The magnetization curve of the spin-(½, 1) Heisenberg two-leg ladder

Each cell n ∈ ℤ has spins aₙ and bₙ of lengths ½ and 1 (ħ = 1), and

H = H₀ − h Sᶻ_total, with H₀ = Σₙ [aₙ·aₙ₊₁ + bₙ·bₙ₊₁ + aₙ·bₙ].

Bound M, the ground state's Sᶻ per cell, for h ≥ 0.

Bounds on energies, M and h are rounded outwards (lower ones down, upper ones up). Widths come from the printed bounds.

Let e(h) be the ground-state energy per cell. At h = 2.8, the translates of

K = 0.5 a₁·a₂ + 0.5 a₂·a₃ + 0.5 b₁·b₂ + 0.5 b₂·b₃ + 0.1 a₁·b₁ + 0.8 a₂·b₂ + 0.1 a₃·b₃ − 0.45 aᶻ₁ − 1.9 aᶻ₂ − 0.45 aᶻ₃ − 0.55 bᶻ₁ − 1.7 bᶻ₂ − 0.55 bᶻ₃

add up to H. The lowest sectors of K begin at −3.169 for total Sᶻ = ½ (48 states), −3.366 for 3/2 (35), −3.3945 for 5/2 (18) and −3.164 for 7/2 (6). So e(2.8) ≥ −3.395.

Below, L ≤ e comes in the same way from clusters of up to nine spins, with optimized weights. These are separate certificates, which are not printed, and L(2.8) = −3.314 improves on the bound from K. A matrix-product state with ⟨H₀⟩ ≤ ε and magnetization m (both rounded safely) gives e ≤ U = ε − hm, rounded up. Reversing all spins shows that M ≥ 0 for h > 0. A ground state at h is a trial state at h′, so (h′ − h)M ≤ U(h) − L(h′), and the best h′ on each side gives the last column. A cluster certificate proves M = 1.5 for h > 4.781.

h | ε | m | U | L | proved M
0 | −2.3214 | 0 | −2.3214 | −2.385 | within ±0.16
0.4 | −2.3086 | 0.0562 | −2.331 | −2.4 | 0 to 0.25
0.8 | −2.2498 | 0.1528 | −2.372 | −2.445 | 0 to 0.35
1.2 | −2.1367 | 0.2656 | −2.4554 | −2.527 | 0.06 to 0.46
1.6 | −1.9703 | 0.3844 | −2.5853 | −2.65 | 0.17 to 0.58
2 | −1.7501 | 0.5066 | −2.7633 | −2.822 | 0.29 to 0.69
2.4 | −1.4744 | 0.6319 | −2.9909 | −3.047 | 0.42 to 0.81
2.8 | −1.1408 | 0.7602 | −3.2693 | −3.314 | 0.55 to 0.94
3.2 | −0.7474 | 0.8913 | −3.5995 | −3.646 | 0.71 to 1.05
3.6 | −0.2975 | 1.0236 | −3.9824 | −4.017 | 0.84 to 1.17
4 | 0.1921 | 1.1525 | −4.4179 | −4.448 | 1.00 to 1.28
4.4 | 0.7255 | 1.2795 | −4.9043 | −4.929 | 1.14 to 1.37
4.8 | 1.75 | 1.5 | −5.45 | −5.45 | 1.5

The trial magnetization rises at every step of this grid until it saturates.

At h = 2.4, the rows 1.6 and 2.8 give (−2.65 + 2.9909)/0.8 ≤ M ≤ (−2.9909 + 3.314)/0.4. That interval depends on the cluster (a run of sites in the order a₁, b₁, a₂, …) as follows. The row a₁…b₃ beats the −3.395 of K on the same cluster, because K has simple weights in place of the optimal ones.

best of up to three clusters of each length, by the sum of both L | L(1.6) | L(2.8) | M(2.4) | width, as a part of saturation | time
a₁…b₂ | −3.031 | −3.599 | 0 to 1.5 | 100% | 0.06 s
b₁…b₃ | −2.841 | −3.44 | 0.18 to 1.13 | 63% | 0.09 s
a₁…b₃ | −2.737 | −3.39 | 0.31 to 1.00 | 46% | 0.2 s
b₁…b₄ | −2.698 | −3.353 | 0.36 to 0.91 | 37% | 0.8 s
a₁…b₄ | −2.669 | −3.341 | 0.40 to 0.88 | 32% | 1 s
first table (up to 9 spins) | −2.65 | −3.314 | 0.42 to 0.81 | 26% | 6 s

The rounded table can't prove an exactly flat plateau, but it limits how wide one can be. A state of magnetization M has ⟨H₀⟩ ≥ L + hM for every row of the first table. To be a ground state it must lie at or below every trial energy, which is possible only between the fields listed here for chosen values of M.

M | ⟨H₀⟩ ≥ | lowest h | highest h
0 | −2.385 | 0 | (−2.2498 + 2.385)/0.1528 ≤ 0.89
1/2 | −1.822 | (−1.822 + 2.1367)/(0.5 − 0.2656) ≥ 1.34 | (−1.1408 + 1.822)/(0.7602 − 0.5) ≤ 2.62
1 | −0.417 | (−0.417 + 0.7474)/(1 − 0.8913) ≥ 3.03 | (0.1921 + 0.417)/(1.1525 − 1) ≤ 4.00